Closed-form bounds for an open chain of 12 sites in the Hubbard model

The 12 sites have one orbital each, and the 11 bonds are 1–2–…–12. The Hamiltonian is H = −t Σ hᵢⱼ + U Σ nᵢ↑nᵢ↓, where hᵢⱼ = Σσ (c†ᵢσ cⱼσ + h.c.) hops along a bond. Here t = 1 and U = 6, so energies are in units of t.

We bracket E₀, the lowest energy of this finite lattice model with 12 electrons, from the bond graph and its spectrum. Working figures are rounded, while bounds come from interval arithmetic.

Bounds are rounded outwards (lower ones down, upper ones up), and working figures to the nearest. Gaps and percentages come from the printed bounds, and a percentage after “at least” is rounded down.

The graph is bipartite, with the six sites 1, 3, 5, 7, 9 and 11 on one sublattice and six on the other, so by Lieb's theorem the ground state has spin 0. Its adjacency matrix A has no zero eigenvalues, and the eigenvalues are ±x, where y = x² solves y⁶ − 11y⁵ + 45y⁴ − 84y³ + 70y² − 21y + 1 = 0. So x = 1.942, 1.771, 1.497, 1.136, 0.709 and 0.241. Dropping the repulsion gives E₀ ≥ −2Σx ≥ −14.593.

Langer and Mattis's bound splits H − 18 by spin, into two copies of Tσ + 1.5Σsᵢ(nᵢσ − ½), where Tσ is one spin's hopping and sᵢ = 2nᵢ,−σ − 1 = ±1 is conserved. With s the diagonal matrix of those signs, each is at least −½tr√(A² + 2.25 − 1.5(As + sA)). Changing sign on one sublattice reverses only the last term, so by concavity it can be dropped:
E₀ ≥ 18 − tr√(A² + 2.25) ≈ 18 − 2(2.454 + 2.321 + 2.119 + 1.882 + 1.659 + 1.519) = −5.908, and the certified bound is E₀ ≥ −5.908.

Counting closed walks avoids the eigenvalues. From tr A² = 22, Jensen's inequality gives E₀ ≥ 18 − 12√(11/6 + 2.25) ≥ −6.249. The graph has 11 bonds, 10 two-bond paths and nine three-bond paths, so tr A⁴ = 2×11 + 4×10 = 62 and tr A⁶ = 2×11 + 12×10 + 6×9 = 196. The Gauss rule with these moments of y = x² has nodes at the roots of 5y² − 19y + 9, 0.555 and 3.245, with weights 6.297 and 5.703. It can only overestimate √(y + 2.25), whose fourth derivative is negative, so E₀ ≥ −5.915, which recovers 98% of the 0.341 that Jensen lost.

For upper bounds, let the two spins fill the negative levels of −A with opposite staggered potentials ±Δ. At Δ = 2.7, with ω = √(x² + Δ²), each eigenvalue ±x contributes −x²/ω to the hopping energy and Δ/ω to the total staggered moment.

x | eigenvalues | ω | x²/ω | Δ/ω
1.942 | 2 | 3.326 | 1.134 | 0.812
1.771 | 2 | 3.229 | 0.971 | 0.836
1.497 | 2 | 3.087 | 0.726 | 0.875
1.136 | 2 | 2.929 | 0.441 | 0.922
0.709 | 2 | 2.792 | 0.180 | 0.967
0.241 | 2 | 2.711 | 0.021 | 0.996

The hopping energy is −6.946, and the moment per site is m = 0.9013. Each site's double occupancy is (1 − mᵢ²)/4, and uneven moments only lower the total, so this spin-density wave's repulsion is at most 18(1 − m²) ≈ 3.378, and E₀ ≤ −3.567. A self-consistent unrestricted determinant reaches −3.573, with |n↑ − n↓| = 0.94 (1, 12) and 0.89 (2, 3, 4, 5, 6, 7, 8, 9, 10, 11) on the sites in brackets.

A product of singlets puts the two-electron ground state on 1–2, 3–4, 5–6, 7–8, 9–10 and 11–12 (3 − √13 = −0.6056 each). The other five bonds average to zero, so E₀ ≤ −3.633.

With the product of singlets, −5.908 ≤ E₀ ≤ −3.633, a gap of 63% of that state's binding energy from separate sites. A Lanczos vector over 853,776 determinants reaches −4.780, so at least 50% of that gap is on the upper side. Redoing the closed-form constructions at other U, with Δ retuned (to 0, the free determinant, for U ≤ 1), gives:

U | E₀ ≥ | ≤ spin-density wave | ≤ product of singlets | gap to the best of these
0.5 | −13.217 | −13.092 | −10.593 | 0.95%
1 | −12.054 | −11.592 | −9.369 | 4.0%
2 | −10.176 | −8.707 | −7.416 | 17%
4 | −7.573 | −5.169 | −4.970 | 47%
8 | −4.788 | −2.707 | −2.832 | 69%
16 | −2.640 | −1.369 | −1.477 | 79%